Rydberg blockade on a line of 30, at detuning Δ = 1

30 atoms are numbered along a line, and neighbours are blockaded. No such pair may be doubly excited. In units of half the Rabi frequency, H = −Σ σˣᵢ − Δk on the allowed configurations, where k counts excited atoms and Δ = 1. Bound the lowest energy E₀.

Bounds, including those on Hψ/ψ, ⟨k⟩ and the cliques' levels, are rounded outwards (lower ones down, upper ones up). Widths come from the printed bounds.

Keeping the blockade only inside the cliques {1,2}, {3,4}, {5,6}, {7,8}, {9,10}, {11,12}, {13,14}, {15,16}, {17,18}, {19,20}, {21,22}, {23,24}, {25,26}, {27,28}, {29,30} enlarges the space, which can only lower the energy. Each clique is then a superatom whose drive grows as √size, with lowest level −(1 + √(1 + 4×2))/2 = −2, so E₀ ≥ −15×2 = −30. Keeping it inside the larger parts {1…15} and {16…30}, with 1597 and 1597 states, certified diagonalization gives E₀ ≥ −13.343 − 13.343 = −26.686.

Off-diagonal elements are ≤ 0, so E₀ ≥ min Hψ/ψ for any ψ > 0 (Barta). The N(k) configurations with k excitations leave at most F(k) atoms free to be excited. Take ψ = 1ᵏ. Then Hψ/ψ (last column) is lowest for an excited set that leaves the most free:
k | N | F | −k − k − F ≥
0 | 1 | 30 | −30
1 | 30 | 28 | −30
2 | 406 | 26 | −30
3 | 3276 | 24 | −30
4 | 17,550 | 22 | −30
5 | 65,780 | 20 | −30
6 | 177,100 | 18 | −30
7 | 346,104 | 16 | −30
8 | 490,314 | 14 | −30
9 | 497,420 | 12 | −30
10 | 352,716 | 10 | −30
11 | 167,960 | 8 | −30
12 | 50,388 | 6 | −30
13 | 8568 | 4 | −30
14 | 680 | 2 | −30
15 | 16 | 0 | −30
So this ψ gives E₀ ≥ −30.00. From above, ψ = 1ᵏ weights the rows by N×1ᵏ ≈ 1, 30, 406, 3276, 17,550, 65,780, 177,100, 346,104, 490,314, 497,420, 352,716, 167,960, 50,388, 8568, 680, 16. The unrounded weights give ⟨k⟩ ≥ 8.444, so E₀ ≤ −(1 + 2/1)⟨k⟩ ≤ −25.33.

Now let ψ be any function of k. Barta gives E₀ ≥ −30 if every ratio r(k) = ψ(k+1)/ψ(k) has F(k)r(k) ≤ 30 − k − k/r(k−1). Rounding each down:
  r(0) = 30/30 → 1
  r(1) = (30 − 1 − 1/1)/28 → 1
  r(2) = (30 − 2 − 2/1)/26 → 1
  r(3) = (30 − 3 − 3/1)/24 → 1
  then 1, 1, 1, 1, 1, 1, 1, 1, 1, 1, 1
and finally 30 − 15 − 15/1 ≈ 0 ≥ 0. This is a tridiagonal eigenproblem with squared off-diagonals (k+1)F(k) = 30, 56, 78, 96, 110, 120, 126, 128, 126, 120, 110, 96, 78, 56, 30. Rayleigh's upper bound replaces F(k) by its mean (k+1)N(k+1)/N(k), giving 30, 54.1, 72.6, 85.7, 93.7, 96.9, 95.8, 90.7, 82.2, 70.9, 57.6, 43.2, 28.7, 15.6, 5.29.

Barta's and Rayleigh's bounds, each optimized separately, with parameters counted after symmetry and widths relative to the 10.35 that driving provably gains below −15:
  ψ(k), from the two tridiagonal eigenvalues (15 parameters): [−30.00, −25.35], 45%
The larger parts do better from below, and narrow that to [−26.686, −25.35], 13%.

Elsewhere ψ(k) gives [−6.75, −6.48] at Δ = −4, [−21.22, −18.25] at Δ = 0, [−40.99, −35.10] at Δ = 2 and [−301.50, −300.26] at Δ = 20. For large Δ the ends approach −15Δ − 30/Δ and −15Δ − 5.29/Δ.